When does the finite-range well 1/r + 6r² first bind in the d wave? Pointwise and averaged bounds

Take H = −∇² − g v(r) (ħ = 1, mass ½) in the continuum in three dimensions, with v(r) = 1/r + 6r² for r < 1 and v = 0 beyond. Bound states with ℓ = 2 appear at g = g₁, g₂, …. Write the radial function at zero energy as r²f, and bound g₁ by iterating from f₀ = 1 − 5r/6. Compare the start 1 − 5r²/7, and the case of ℓ = 3.

Bounds are rounded outwards (lower ones down, upper ones up), and Temple's parameter ρ is rounded down. Errors and gaps come from the printed numbers.

Let h = Gf be the bounded solution of −h″ − 6h′/r = v f on r ≤ 1 with h′(1) = −5h(1), which joins on to the radial function 1/r³ outside. G has a positive kernel and eigenvalues 1/gⱼ, so g₁ lies between the extremes of f/Gf for any positive f (Collatz–Wielandt). Put fₙ₊₁ = Gfₙ.

v f₀ = 1/r − 5/6 + 6r² − 5r³
f₁ = 13/60 − r/6 + 5r²/84 − r⁴/6 + r⁵/10
f₀/f₁ has an interior minimum just above 3.868 at r ≈ 0.87, and has its maximum 1/(13/60) = 60/13 ≈ 4.6154 at r = 0.
v f₁ = 13/(60r) − 1/6 + 5r/84 + 13r²/10 − 7r³/6 + 16r⁴/35 − r⁶ + 3r⁷/5
f₂ = 331/6300 − 13r/360 + r²/84 − 5r³/2016 − 13r⁴/360 + 7r⁵/300 − 8r⁶/1155 + r⁸/104 − r⁹/210
f₁/f₂ has its minimum (3/70)/(79297/7207200) = 308880/79297 ≈ 3.8952 at r = 1, and has its maximum (13/60)/(331/6300) = 1365/331 ≈ 4.1239 at r = 0.
v f₂ = 331/(6300r) − 13/360 + r/84 + 15763r²/50400 − 91r³/360 + 199r⁴/2100 − 403r⁵/18480 − 13r⁶/60 + 389r⁷/2600 − 107r⁸/2310 + 3r¹⁰/52 − r¹¹/35
f₃ = 4458677/336336000 − 331r/37800 + 13r²/5040 − r³/2016 − 15763r⁴/1814400 + 91r⁵/18000 − 199r⁶/138600 + 403r⁷/1552320 + r⁸/480 − 389r⁹/327600 + 107r¹⁰/346500 − r¹²/3536 + r¹³/8190
f₂/f₃ has its minimum (79297/7207200)/(31085177/11027016000) ≈ 3.9030 at r = 1, and has its maximum (331/6300)/(4458677/336336000) = 53012960/13376031 ≈ 3.9633 at r = 0.

G is symmetric, so aᵢ₊ⱼ = ∫₀¹ r⁶ v fᵢ fⱼ dr depends only on i + j, and each aₖ/aₖ₊₁ is a Rayleigh quotient above g₁.
a₀ = 1/6 − 5/21 + 25/288 + 2/3 − 1 + 25/66 = 1349/22176 ≈ 0.06083153
a₁ = 100951/6486480 ≈ 0.01556329, a₀/a₁ = 789165/201902 ≈ 3.908654
a₂ ≈ 0.0039830261, a₁/a₂ ≈ 3.907405
a₃ ≈ 0.0010194367, a₂/a₃ ≈ 3.907085
a₄ ≈ 0.00026092573, a₃/a₄ ≈ 3.907000

Temple's inequality needs a number ρ ≤ g₂. Here Tr G = ∫₀¹ r v dr/5 = 1/2 = 0.5, so g₁ ≤ a₁/a₂ ≤ 3.908 gives g₂ ≥ 1/(1/2 − 1/3.908) ≥ 4.09. Likewise Tr G² = 11/150 ≈ 0.073333 gives g₂ ≥ 11.2. With ρ = 11.2, g₁ ≥ (ρaₖ₊₁ − aₖ)/(ρaₖ₊₂ − aₖ₊₁) if the numerator is positive, and k = 0 gives about 0.1134774/0.02904660. The row for fₙ gives the extremes of fₙ₋₁/fₙ, and then Temple's lower and Rayleigh's upper bound from the unrounded moments up to a₂ₙ, each pair with its relative gap.

iterate | least ratio | greatest | gap/g₁ | Temple | Rayleigh | gap/g₁
f₁ | 3.868 | 4.62 | 19% | 3.90673 | 3.90741 | 0.017%
f₂ | 3.895 | 4.13 | 6.0% | 3.906953 | 3.907000 | 0.0012%
f₃ | 3.9029 | 3.964 | 1.6% | 3.90696589 | 3.9069695 | 0.000092%

A validated node count gives 3.90696684 < g₁ < 3.90696685, and g₂ ≈ 13.84. Measured from the middle of that interval, the last step divided the least ratio's error by 2.9 and Rayleigh's by 12. Knowing g₂ ≥ 13.8 would raise Temple's bound at f₂ to 3.9069657, and cut its error from 0.00035% to 0.000029%.

Starting instead from f₀ = 1 − 5r²/7:
v f₀ = 1/r − 5r/7 + 6r² − 30r⁴/7
f₁ = 13/42 − r/6 + 5r³/168 − r⁴/6 + 5r⁶/77
f₀/f₁ has its minimum 1/(13/42) = 42/13 ≈ 3.2308 at r = 0, and has its maximum (2/7)/(131/1848) = 528/131 ≈ 4.0305 at r = 1.
v f₁ = 13/(42r) − 1/6 + 317r²/168 − 7r³/6 + 75r⁵/308 − r⁶ + 30r⁸/77
f₂ = 106937/1293600 − 13r/252 + r²/84 − 317r⁴/6048 + 7r⁵/300 − 25r⁷/8624 + r⁸/104 − r¹⁰/385
f₁/f₂ has its minimum (13/42)/(106937/1293600) = 400400/106937 ≈ 3.7443 at r = 0, and has its maximum (131/1848)/(194833/10810800) = 766350/194833 ≈ 3.9334 at r = 1.
a₀ = 1/6 − 5/28 + 2/3 + 5/98 − 60/77 + 150/637 = 13625/84084 ≈ 0.1620403
a₁ ≈ 0.041445035, a₀/a₁ ≈ 3.909765
a₂ ≈ 0.010605954, a₁/a₂ ≈ 3.907714
So a₁/a₂ gives g₁ ≤ 3.90772, an error of 0.019% instead of 0.011%, and f₁/f₂ lies between 3.74 and 3.934, a gap of 5.0% instead of 6.0%.

For ℓ = 3, the radial function is r³f, −h″ − 8h′/r = v f with h′(1) = −7h(1), and aᵢ₊ⱼ = ∫₀¹ r⁸ v fᵢ fⱼ dr. From f₀ = 1 − 7r/8:
v f₀ = 1/r − 7/8 + 6r² − 21r³/4
f₁ = 81/560 − r/8 + 7r²/144 − 3r⁴/22 + 7r⁵/80
f₀/f₁ has an interior minimum just above 6.15 at r ≈ 0.73, and has its maximum 1/(81/560) = 560/81 ≈ 6.9136 at r = 0.
v f₁ = 81/(560r) − 1/8 + 7r/144 + 243r²/280 − 39r³/44 + 91r⁴/240 − 9r⁶/11 + 21r⁷/40
f₂ = 26161/1164240 − 81r/4480 + r²/144 − 7r³/4320 − 243r⁴/12320 + 13r⁵/880 − 7r⁶/1440 + 3r⁸/440 − 7r⁹/1920
f₁/f₂ has an interior minimum just above 6.24 at r ≈ 0.67, and has its maximum (81/560)/(26161/1164240) = 168399/26161 ≈ 6.4370 at r = 0.
a₀ = 1/8 − 7/36 + 49/640 + 6/11 − 7/8 + 147/416 = 25483/823680 ≈ 0.03093799
a₁ = 7433/1507968 ≈ 0.004929150, a₀/a₁ = 3032477/483145 ≈ 6.276536
a₂ ≈ 0.000785525766, a₁/a₂ ≈ 6.274969
a₃ ≈ 0.000125190761, a₂/a₃ ≈ 6.274630
a₄ ≈ 0.0000199521583, a₃/a₄ ≈ 6.274547
Tr G² = 643/21560 ≈ 0.029824 and g₁ ≤ a₁/a₂ ≤ 6.275 allow ρ = 15. Temple's quotient at f₂ is about 0.0010923357/0.00017409161, so the moments give 6.274487 ≤ g₁ ≤ 6.274548, while f₁/f₂ lies between 6.240 and 6.44. These gaps are 0.00097% and 3.2% of the node count's g₁ ≈ 6.2745.